Bounds on the strength of the ¹A₁ → ¹B₁ line of HOSi⁺

HOSi⁺ is linear, in the order H–O–Si along z. It has O–H = 0.97 Å and O–Si = 1.56 Å. Ĥ is the Coulomb Hamiltonian of 10 electrons (12 more are frozen) in 9 orbitals: 5σ² 6σ² 2π⁴ 7σ² of Hartree–Fock (RHF) in cc-pVDZ, and the 4 virtual combinations closest to the STO-3G space. Its rounded integrals define a finite-basis problem, not the continuum one. Energies are in mEh, with totals counted from E(RHF) = −364.124 Eh. The Fock levels are 5σ −1630 (77% on O), 6σ −1075 (62% on O), 2π −812 (90% on O), 7σ −716 (91% on Si), 3π −110 (90% on Si), 8σ 116 (53% on Si) and 9σ 407 (42% on H). Percentages are uncertified weights of orbitals on atoms and, below, of vectors in excitations i → a of the RHF determinant (only the largest are listed). The active orbitals are then relaxed to minimize the mean energy of the two states below (CASSCF), and keep their names.

ψ₀ is the lowest of 1436 ¹A₁ states and ψ₁ the lowest of 1308 ¹B₁ states (in C₂v), ω above it. In the full point group, either may be one component of a degenerate level. Bound T = |⟨ψ₁|Σx|ψ₀⟩|, with the sum over electrons, in bohr, and this component's oscillator strength f = ⅔ωT² (ω in Eh), given sharp floors under the next level of each symmetry. The trial pairs φ₀, φ₁ start from the determinant with RHF's occupations and its best combination of single excitations (rank 0/1), and are improved by configuration interaction up to the given excitation ranks. Bounds are rounded outwards. Widths are taken from the printed bounds; other table entries, intermediate steps and diagnostics use unrounded values.

As an exception, the bounds on f come from the printed ones on T and ω. The sines s₀ and s₁ and the margin e are rounded up, and the percentage after “at least” down.

ψ₁ is 93% 7σ → 3π. The second levels, rounded down and proved by untimed Cholesky factorizations, are β = 231 for ¹A₁ (90% 2π → 3π) and 409 for ¹B₁ (77% 2π 7σ → 3π²). Filling the highest eigenvalues of x in these orbitals, 1.28, 0.68, 0, 0 and 0, with 10 electrons gives ‖Σx‖ ≤ 4.0.

A trial state with mean energy E and spread σ is within an angle tan θ ≤ σ/(β − E) of its target; call the resulting sines s₀ and s₁. Let t = |⟨φ₁|Σx|φ₀⟩|, and let Δ_j = √(‖Σx φ_j‖² − t²) be the size of whatever else the operator makes of φ_j. Splitting each ψ along and across its φ, Cauchy–Schwarz puts T within e = s₁Δ₀ + s₀Δ₁ + s₀s₁‖Σx‖ of t cos θ₀ cos θ₁.

At rank 4/5, tan θ₀ ≤ 37.53/(231 + 103.46) and tan θ₁ ≤ 19.24/(409 − 191.34), so s₀ = 0.112 and s₁ = 0.0881. There t = 1.277, Δ₀ = 0.829 (67% 6σ → 3π and 24% 2π → 8σ) and Δ₁ = 1.68 (82% 7σ² → 3π² and 4.8% 2π 7σ → 3π 8σ). So e = 0.0881×0.829 + 0.112×1.68 + 0.112×0.0881×4.0 ≈ 0.301, and T lies between 0.9899×1.277 − e and 1.277 + e, in [0.96, 1.58]. Temple's corrections σ²/(β − E) are 4.21 and 1.70, which put ω in [293.0, 299.1] about E₁ − E₀ = 294.80.
trial pair | dimensions | ms | t | Δ₀ | Δ₁ | s₀ | s₁ | T | ω | f
rank 0/1 | 1/5 | 0.6 | 1.440 | 0.946 | 1.66 | 0.922 | 0.979 | [0, 7.5] | [−2128, 1536] | ≤ 58
rank 2/3 | 78/265 | 7 | 1.303 | 0.840 | 1.68 | 0.441 | 0.556 | [0, 3.5] | [198, 373] | [0, 3.1]
rank 3/4 | 298/678 | 57 | 1.294 | 0.842 | 1.67 | 0.412 | 0.471 | [0, 3.2] | [231, 360] | [0, 2.5]
rank 4/5 | 751/1077 | 260 | 1.277 | 0.829 | 1.68 | 0.112 | 0.0881 | [0.96, 1.58] | [293.0, 299.1] | [0.18, 0.50]
rank 5/6 | 1163/1265 | 590 | 1.277 | 0.829 | 1.68 | 0.0650 | 0.0656 | [1.09, 1.46] | [293.9, 296.4] | [0.23, 0.43]
rank 6/7 | 1380/1305 | 880 | 1.276 | 0.828 | 1.68 | 0.0170 | 0.00500 | [1.242, 1.310] | [294.95, 295.07] | [0.303, 0.338]

At rank 6/7, 86% of e comes from the lower state's angle alone; the upper state is 218 below its β, and the lower one 335. T's interval, of first order in the errors, is 5.3% of its middle wide, while ω's, of second order, is 0.041%. This space has no diffuse or outer correlating orbitals, so the real line can lie far from the model's. The starting pair gives f = 0.404, at least 19% too high.

Varying O–H, with new orbitals, rank 6/7 gives (omitting any geometry where the exact T or ω is too small, or ψ₁ is far from the starting φ₁):
O–H | upper state | s₀ | s₁ | T | ω
0.80 Å | 93% 7σ → 3π | 0.0138 | 0.00394 | [1.270, 1.324] | [295.119, 295.188]
0.97 Å | 93% 7σ → 3π | 0.0170 | 0.00500 | [1.242, 1.310] | [294.95, 295.07]
1.10 Å | 92% 7σ → 3π | 0.0199 | 0.00619 | [1.215, 1.294] | [294.41, 294.56]
1.60 Å | 87% 2π → 8σ | 0.0402 | 0.000760 | [0, 0.11] | [170.58, 170.96]

The energy ω falls at each step from 0.80 Å to 1.60 Å.